The order of the levels of a model metal cluster of 92 electrons with a raised centre

In the continuum in three dimensions, H = −½∇² + V(r) in atomic units, with V(r) = −0.22/(1 + e^((r − 18)/0.8)) + 0.05e^(−0.02r²). The parameters are round model values. A level's label starts with its number of radial nodes plus one. In what order do the bound levels come, as 92 spin-½ particles fill them, and how short a proof does each step have?

Bounds are rounded outwards (lower ones down, upper ones up), and each staircase's heights away from the curve that it bounds, sometimes with an extra margin. Gaps between levels come from the printed numbers.

At a fixed energy ε, the reduced radial function obeys w″ = Qw, with Q = ℓ(ℓ + 1)/r² + 2(V − ε). By Sturm's theorem its zeros count the sector's levels below ε, and raising Q can only remove zeros. So a staircase above Q can prove that one level is below ε, and a staircase below Q that the next is above. The table lists consecutive levels from a validated integration, leaving out the deepest, with the running number of states. It then gives the gap to the next level, between the middles of their intervals and relative to the lower one's binding energy, a separating ε, and the fewest steps found for the two staircases, with at most 60 each and round radii.

level | E between | states | gap | ε | steps
2s | −0.1479575 and −0.1479574 | 20 | 0.037% | – | none found
1f | −0.1479032 and −0.1479031 | 34 | 15% | −0.137 | 11 + 10
2p | −0.12524 and −0.12523 | 40 | 1.2% | – | none found
1g | −0.12370 and −0.12369 | 58 | 21% | −0.11 | 10 + 13
2d | −0.09813 and −0.09812 | 68 | 1.9% | – | none found
1h | −0.09625 and −0.09624 | 90 | 13% | −0.09 | 22 + 14
3s | −0.08412 and −0.08411 | 92 | 20% | −0.076 | 11 + 22
2f | −0.06758 and −0.06757 | 106 | 2.6% | – | none found
1i | −0.06584 and −0.06583 | 132 | 23% | −0.058 | 19 + 30
3p | −0.05067 and −0.05066 | 138 | – | – | –
In this model the 92 particles close the 3s shell, at least 0.0165 below 2f.

Two of these pairs of staircases are written out below. On a step of height ±k², let a be k times its length. Then y = w′/w becomes k(y + k tanh a)/(k + y tanh a) for +k², and k(y − k tan a)/(k + y tan a) for −k². w starts at zero, and the last step adds a zero if it's entered with y < −k. A wall is an infinitely high step, which starts w at zero or ends the count. Each row gives the radius where a step ends, its height (proved in interval arithmetic), a, the new y and the zeros so far. The proof itself uses unrounded a and y.

For 1g < −0.11, Q = 20/r² + 0.22 − 0.44/(1 + e^(1.25r − 22.5)) + 0.1e^(−0.02r²), and a staircase above Q must give at least one zero:
r | height | a | y | zeros
6.2 | wall | – | ∞ | 0
8.5 | 0.347 | 1.355 | 0.6731 | 0
10 | 0.081 | 0.4269 | 0.4034 | 0
11.5 | −0.006 | 0.1162 | 0.2453 | 0
12.5 | −0.061 | 0.2470 | 0.1464 | 0
13.5 | −0.087 | 0.2950 | 0.04932 | 0
16 | −0.106 | 0.8139 | −0.2546 | 0
17 | −0.052 | 0.2280 | −0.4150 | 0
18 | 0.062 | 0.2490 | −0.5970 | 0
∞ | 0.259 | – | k ≈ 0.5089 | 1

For 2d > −0.11, Q = 6/r² + 0.22 − 0.44/(1 + e^(1.25r − 22.5)) + 0.1e^(−0.02r²), and a staircase below Q must give at most one zero:
r | height | a | y | zeros
3.9 | 0.248 | 1.942 | 0.5189 | 0
5.2 | 0.06 | 0.3184 | 0.3596 | 0
6.3 | −0.024 | 0.1704 | 0.2379 | 0
7.3 | −0.073 | 0.2702 | 0.1311 | 0
8.2 | −0.105 | 0.2916 | 0.03018 | 0
9.2 | −0.131 | 0.3619 | −0.1036 | 0
10.5 | −0.155 | 0.5118 | −0.3811 | 0
16.5 | −0.185 | 2.581 | −0.07122 | 1
17.5 | −0.14 | 0.3742 | −0.2358 | 1
18 | −0.047 | 0.1084 | −0.2942 | 1
18.5 | 0.018 | 0.06708 | −0.3343 | 1
19.5 | 0.084 | 0.2898 | −0.3743 | 1
∞ | 0.177 | – | k ≈ 0.4207 | 1

For 3s < −0.076, Q = 0.152 − 0.44/(1 + e^(1.25r − 22.5)) + 0.1e^(−0.02r²), and a staircase above Q must give at least three zeros:
r | height | a | y | zeros
2.75 | −0.187 | 1.189 | 0.1735 | 0
4.4 | −0.202 | 0.7416 | −0.1759 | 0
7.8 | −0.22 | 1.595 | 1.165 | 1
9.1 | −0.258 | 0.6603 | 0.2770 | 1
15.5 | −0.268 | 3.313 | 0.1714 | 2
16.5 | −0.229 | 0.4785 | −0.06481 | 2
17 | −0.189 | 0.2174 | −0.1663 | 2
17.5 | −0.134 | 0.1830 | −0.2556 | 2
18 | −0.067 | 0.1294 | −0.3319 | 2
19 | 0.055 | 0.2345 | −0.4122 | 2
∞ | 0.153 | – | k ≈ 0.3912 | 3

For 2f > −0.076, Q = 12/r² + 0.152 − 0.44/(1 + e^(1.25r − 22.5)) + 0.1e^(−0.02r²), and a staircase below Q must give at most one zero:
r | height | a | y | zeros
4.5 | 0.371 | 2.741 | 0.6142 | 0
5.5 | 0.163 | 0.4037 | 0.4858 | 0
6.2 | 0.07 | 0.1852 | 0.3998 | 0
6.8 | 0.011 | 0.06293 | 0.3278 | 0
7.3 | −0.029 | 0.08515 | 0.2691 | 0
7.8 | −0.062 | 0.1245 | 0.2096 | 0
8.3 | −0.089 | 0.1492 | 0.1490 | 0
8.8 | −0.112 | 0.1673 | 0.08602 | 0
9.3 | −0.132 | 0.1817 | 0.01848 | 0
9.9 | −0.152 | 0.2339 | −0.07359 | 0
10.5 | −0.169 | 0.2467 | −0.1855 | 0
11 | −0.18 | 0.2121 | −0.3056 | 0
12 | −0.199 | 0.4461 | −0.7718 | 0
16 | −0.225 | 1.897 | 0.1083 | 1
16.5 | −0.208 | 0.2280 | 0.002348 | 1
17 | −0.186 | 0.2156 | −0.09201 | 1
17.5 | −0.149 | 0.1930 | −0.1756 | 1
18 | −0.096 | 0.1549 | −0.2458 | 1
18.5 | −0.031 | 0.08803 | −0.2980 | 1
19 | 0.033 | 0.09083 | −0.3307 | 1
20 | 0.087 | 0.2950 | −0.3628 | 1
∞ | 0.148 | – | k ≈ 0.3847 | 1